Eight spin-polarized electrons on Haldane's sphere at 2l = 16 with V₁ and V₃ repulsion

N = 8 spin-polarized electrons share the 17 orbitals of one Landau level on a sphere, a finite shell with l = 8. That is the value 2l = (5/2) N − 4 of Jain's ν = 2/5 state. With n_m the number of pairs of angular momentum 2l − m (m odd), and Haldane's pseudopotentials V_m as coefficients,
H = n₁ + 0.75 n₃.
Bound the ground-state energy E.

Bounds are rounded outwards (lower ones down, upper ones up), and the certificate's constant down. Gaps come from the printed numbers.

The 8 numbers n_m ≥ 0 sum to 28. Spread evenly over the pair states they give 10.55, the mean energy of all 24,310 states. The occupations 11000000011111100 of the L_z orbitals give E ≤ 8.27. An unrestricted determinant (50 ms) gives E ≤ 8.07. The best vector in 910 occupation states (30 ms) gives E ≤ 7.37. Gaps to the best upper bound are given as shares of the 3.18 gained below that mean.

Minimizing ⟨H⟩ over mean n_m, under conditions that every state obeys, bounds E from below. The rank-k density multipole has the square G_k = 8 + 2 Σ R_k(m) n_m ≥ 0, where the 6j symbol in R_k(m) = 17(−1)^m{8 8 16−m; 8 8 k} makes it a polynomial in x = (16 − m)(17 − m)/144 − 1: R₁ = x, R₂ = (144 x² + x − 48)/95.
The G_k with k ≤ 1 leave the bound at the trivial 0.
With G₁ and G₂ alone, the minimum 3.82 has n₁ ≈ 3.83, n₅ ≈ 19.15 and n₁₅ ≈ 5.03, where R₂ ≈ 0.175, −0.496, 0.958 and G₁ = G₂ = 0. Dually, with rounded multipliers, every V_m ≥ 0.3351 + 0.8571 R₁ + 0.5322 R₂, and Σ R_k n_m ≥ −4, so E ≥ 28·0.3351 − 4·1.3893 ≥ 3.82.
With G₁, …, G₅ alone, the minimum 4.08 has n₁ ≈ 4.09, n₅ ≈ 18.24, n₁₃ ≈ 5.58 and n₁₅ ≈ 0.0946, where R₅ ≈ −0.456, −0.101, −0.039, −0.792 and G₁ = G₂ = G₅ = 0. Dually, again with rounded multipliers, every V_m ≥ 0.3600 + 0.8594 R₁ + 0.5674 R₂ + 0.0712 R₅, so E ≥ 28·0.3600 − 4·1.4980 ≥ 4.08.
With G₁, …, G₆ alone, the minimum 4.88 has n₁ ≈ 4.88, n₅ ≈ 14.51, n₉ ≈ 6.25, n₁₁ ≈ 0.512 and n₁₅ ≈ 1.85, where R₆ ≈ −0.337, −0.329, 0.207, −0.374, 0.708 and G₁ = G₂ = G₅ = G₆ = 0.
With G₁, …, G₁₀ alone, the minimum 5.04 has n₁ ≈ 3.93, n₃ ≈ 1.48, n₅ ≈ 15.39, n₉ ≈ 2.90, n₁₁ ≈ 1.45 and n₁₅ ≈ 2.85, where R₁₀ ≈ −0.012, −0.202, −0.252, −0.318, 0.331, 0.236 and G₁ = G₂ = G₅ = G₆ = G₁₀ = 0.
Each row gives the bound, and the multipole that its minimum violates most, both from unrounded n_m.
conditions | E ≥ | gap | worst multipole | time
G_k, k ≤ 1 | 0.00 | 232% | G₂ = −17 | <1 ms
G_k, k ≤ 2 | 3.82 | 112% | G₅ = −7.3 | <1 ms
G_k, k ≤ 3 | 3.82 | 112% | G₅ = −7.3 | <1 ms
G_k, k ≤ 4 | 3.82 | 112% | G₅ = −7.3 | <1 ms
G_k, k ≤ 5 | 4.08 | 103% | G₆ = −8.7 | <1 ms
G_k, k ≤ 6 | 4.88 | 78% | G₁₀ = −2.2 | <1 ms
G_k, k ≤ 8 | 4.88 | 78% | G₁₀ = −2.2 | <1 ms
G_k, k ≤ 10 | 5.04 | 73% | G₁₁ = −3.4 | 1 ms
G_k, k ≤ 12 | 5.15 | 70% | all ≥ 0 | 1 ms

A rounded certificate for the full linear program subtracts
0.436 G₁ + 0.238 G₂ + 0.088 G₅ + 0.063 G₆ + 0.026 G₁₀ + 0.115 G₁₁
from H, leaving the constant −7.7280 and pair energies ≥ 0.4592. So E ≥ 28·0.4592 − 7.7280 ≥ 5.12. The best trial state's excess of 2.25 over that sits, by unrounded values, in n₃ (25%), G₂ (21%), G₁₁ (15%), G₅ (14%), G₁ (11%) and G₆ (8%), with the other 6% in smaller terms. The unrounded certificate, which isn't printed, proves the stronger 5.15.

For cubic O, O†O + OO† has no three-body part, so it constrains the n_m too. Its positivity for O = a†a†a† (T1: 19 blocks up to 3×3, 20 ms) gives 6.17 (gap 38%). Adding O = a†a†a (T2: 23 blocks up to 8×8, 60 ms) gives 6.67 (gap 22%). In all, 6.67 ≤ E ≤ 7.37, with the lower bound from the run with T2, whose own certificate isn't printed.

The mean n_m at each optimum, and the structure factor from all the unrounded n_m (uncertified):
m | x | spread evenly | linear program | + T1, T2 | best trial
1 | 0.67 | 6.38 | 5.16 | 4.98 | 5.17
3 | 0.26 | 5.56 | 0 | 2.25 | 2.93
5 | −0.08 | 4.74 | 12.66 | 8.80 | 7.75
7 | −0.38 | 3.91 | 2.30 | 4.04 | 4.26
9 | −0.61 | 3.09 | 5.48 | 4.39 | 4.20
11 | −0.79 | 2.26 | 0.83 | 2.30 | 2.36
13 | −0.92 | 1.44 | 0.62 | 0.71 | 0.85
15 | −0.99 | 0.62 | 0.95 | 0.53 | 0.47
G_k/8 for k = 1, …, 12, linear program: 0, 0, 1.46, 1.19, 0, 0, 0.46, 2.01, 1.37, 0, 0, 0.51.
+ T1, T2: 0.00, 0.18, 1.32, 0.81, 0.38, 0.27, 0.64, 1.33, 0.93, 0.44, 0.29, 0.42.
Best trial: 0.07, 0.25, 1.22, 0.72, 0.44, 0.35, 0.65, 1.13, 0.85, 0.49, 0.37, 0.45.

With the same H and other fluxes:
2l | E ≥ | E ≤
14 | 8.46 | 8.97
15 | 7.50 | 8.20
16 | 6.67 | 7.37
17 | 5.93 | 6.36
The cusp E(15) + E(17) − 2E(16) lies between −1.31 and 1.22, which leaves its sign open.